The equation of state of the two-orbital Kanamori model on the two-leg ladder

Spin-½ electrons move on an infinite one-dimensional lattice with sites A and B in each cell. Each site i also has a second orbital, labelled i′. Each cell's bonds, with the far end's cell offset in brackets, are of two types:
  α (legs): A–A(1), B–B(1), with t = 1, t′ = 0.2
  β (rungs): A–B, with t = 2, t′ = 0.4
Each site has three bonds.

  H = Σ_bonds [−t T_ij − t′ T_i′j′] + Σ_sites [U d_i + U₂ d_i′ + ε′ n_i′ + U′ n_i n_i′ − J_H(2 S_i·S_i′ + (1/2) n_i n_i′ − P_ii′)],

with T_ij = Σ_σ (c†_iσ c_jσ + h.c.), n_i = n_i↑ + n_i↓, d_i = n_i↑ n_i↓, S_i the spin at i and P_ij = c†_i↑ c†_i↓ c_j↓ c_j↑ + h.c. Here U = 6, U₂ = 6, ε′ = 1, U′ = 3 and J_H = 1.5. Let e(n) be the ground-state energy per site at n electrons per site. What do bounds on it prove about the chemical potential, the charge gap at n = 3/2 and phase separation?

Bounds are rounded outwards (lower ones down, upper ones up), and the lines' intercepts down; a tiny safety margin can shift even round values. Percentages come from the printed numbers.

Lower bounds come from Anderson's argument. In a symmetry-averaged state equivalent terms have equal means, so one cell of H − μ Σ (n_i + n_i′) has the same mean as any cluster operator h with the same total coefficient for each type of term. That mean is at least the lowest level of h over all particle numbers, or the sum of these if several clusters share h. All sites are equivalent. The coefficients are optimized on the sites A0 B0 (I) and A0 A1 (II), and then on A0 B0 A1 B1, in 2 s a point. Sites are named by position, so B1 is site B of cell 1. Upper bounds are from matrix-product states of bond dimension up to 56. The gap between the two is given relative to the energy that the upper bound gains over uncorrelated sites, filled at random so as to minimize just the on-site terms.

At n = 3/2, with sites numbered from 1 as listed, the coefficients on two sites, at μ = 2.5, round to
  h on I = −2 T_12 − 0.4 T_1′2′ + 1.13(P_11′ + P_22′)/2 − 3(S_1·S_1′ + S_2·S_2′)/2 + 5.98(d_1 + d_2)/2 + 3.98(d_1′ + d_2′)/2 + 2.27(n_1 n_1′ + n_2 n_2′)/2 − 1.25(n_1′ + n_2′)/2 − 1.63(n_1 + n_2)/2.
  h on II = −2 T_12 − 0.4 T_1′2′ + 1.87(P_11′ + P_22′)/2 − 3(S_1·S_1′ + S_2·S_2′)/2 + 6.02(d_1 + d_2)/2 + 8.02(d_1′ + d_2′)/2 + 2.23(n_1 n_1′ + n_2 n_2′)/2 − 1.75(n_1′ + n_2′)/2 − 3.37(n_1 + n_2)/2.
With 0, 1, 2, … electrons the lowest levels are about 0.00, −2.82, −4.426, −4.436, −3.91, −1.42, 1.60, 6.83, 13.28 on I; 0.00, −3.69, −6.17, −6.447, −6.06, −2.83, 1.74, 6.95, 12.72 on II. The proved minima give e ≥ [−4.4364 − 6.4468 + 2.5 × 3]/2 ≥ −1.692.

The table's other lower bounds, including all those on 4 sites, come from separate certificates that are not shown. Unless stated otherwise, what follows uses the better lower bound in each row. Each certificate holds at every density, as a line of slope μ below e(n).
n | lower bound, 2 sites | lower bound, 4 sites | upper bound | uncorrelated sites | gap | the better bound's line
1/4 | −1.001 | −1.001 | −0.899 | 0 | 11% | −0.001 − 4n
1/2 | −2.001 | −1.759 | −1.405 | 0 | 25% | −1.759
1 | −2.800 | −1.230 | −1.073 | 0 | 15% | −3.304 + 2.074n
3/2 | −1.692 | −0.103 | 0.110 | 1.250 | 19% | −3.756 + 2.435n
2 | 0.031 | 1.435 | 1.649 | 2.500 | 25% | −10.397 + 5.916n
5/2 | 4.550 | 5.410 | 5.719 | 7.000 | 24% | −19.023 + 9.773n
3 | 9.686 | 10.376 | 10.772 | 11.500 | 54% | −19.861 + 10.079n
13/4 | 12.718 | 13.127 | 13.510 | 14.375 | 44% | −23.361 + 11.227n
7/2 | 15.749 | 15.990 | 16.343 | 17.250 | 39% | −24.134 + 11.464n
Exactly, e(0) = 0 and e(4) = 23.

Since e is convex, its slopes on either side of n lie between those of any chords to a lower and a higher density. The best chords give:
  n = 1/4: μ ≥ (−1.001 − 0)/0.25 ≥ −4.01 and μ ≤ (−1.405 + 1.001)/0.25 ≤ −1.61
  n = 1/2: μ ≥ (−1.759 + 0.899)/0.25 ≥ −3.44 and μ ≤ (−1.073 + 1.759)/0.5 ≤ 1.38
  n = 1: μ ≥ (−1.230 + 1.405)/0.5 ≥ 0.35 and μ ≤ (0.110 + 1.230)/0.5 ≤ 2.68
  n = 3/2: μ ≥ (−0.103 + 1.073)/0.5 ≥ 1.94 and μ ≤ (1.649 + 0.103)/0.5 ≤ 3.51
  n = 2: μ ≥ (1.435 − 0.110)/0.5 ≥ 2.65 and μ ≤ (5.719 − 1.435)/0.5 ≤ 8.57
  n = 5/2: μ ≥ (5.410 − 1.649)/0.5 ≥ 7.52 and μ ≤ (10.772 − 5.410)/0.5 ≤ 10.73
  n = 3: μ ≥ (10.376 − 5.719)/0.5 ≥ 9.31 and μ ≤ (16.343 − 10.376)/0.5 ≤ 11.94
  n = 13/4: μ ≥ (13.127 − 5.719)/0.75 ≥ 9.87 and μ ≤ (16.343 − 13.127)/0.25 ≤ 12.87
  n = 7/2: μ ≥ (15.990 − 10.772)/0.5 ≥ 10.43 and μ ≤ (23 − 15.990)/0.5 ≤ 14.02
The charge gap at n = 3/2, the jump of the slope, is at most 3.51 − 1.94 = 1.57. Chords cannot show that it is positive.

If two densities coexist, e is linear between them. That rules out these pairs, and any that enclose them:
  0 and 1/2: mixed with weights 1/2 and 1/2, they have energy at least −0.880, but e(1/4) ≤ −0.899;
  1/4 and 1: mixed with weights 2/3 and 1/3, they have energy at least −1.078, but e(1/2) ≤ −1.405;
  1/2 and 3/2: mixed with weights 1/2 and 1/2, they have energy at least −0.931, but e(1) ≤ −1.073;
  3/2 and 5/2: mixed with weights 1/2 and 1/2, they have energy at least 2.653, but e(2) ≤ 1.649;
  2 and 3: mixed with weights 1/2 and 1/2, they have energy at least 5.905, but e(5/2) ≤ 5.719;
  13/4 and 4: mixed with weights 2/3 and 1/3, they have energy at least 16.418, but e(7/2) ≤ 16.343.

At a given μ the density minimizes e − μn. A line a + sn and a trial value Φ of e − μn then require a + (s − μ)n ≤ Φ.
  At μ = −1 the state with n = 1/2 reaches −0.905, so n ≥ (−0.905 + 0.001)/(−4 + 1) ≥ 0.30 and n ≤ (−0.905 + 3.304)/(2.074 + 1) ≤ 0.79.
  At μ = 2 the state with n = 1 reaches −3.073, so n ≥ (−3.073 + 1.759)/(0 − 2) ≥ 0.65 and n ≤ (−3.073 + 3.756)/(2.435 − 2) ≤ 1.58.
  At μ = 5.5 the state with n = 2 reaches −9.351, so n ≥ (−9.351 + 3.756)/(2.435 − 5.5) ≥ 1.82 and n ≤ (−9.351 + 19.023)/(9.773 − 5.5) ≤ 2.27.
  At μ = 8.5 the state with n = 5/2 reaches −15.531, so n ≥ (−15.531 + 10.397)/(5.916 − 8.5) ≥ 1.98 and n ≤ (−15.531 + 19.861)/(10.079 − 8.5) ≤ 2.75.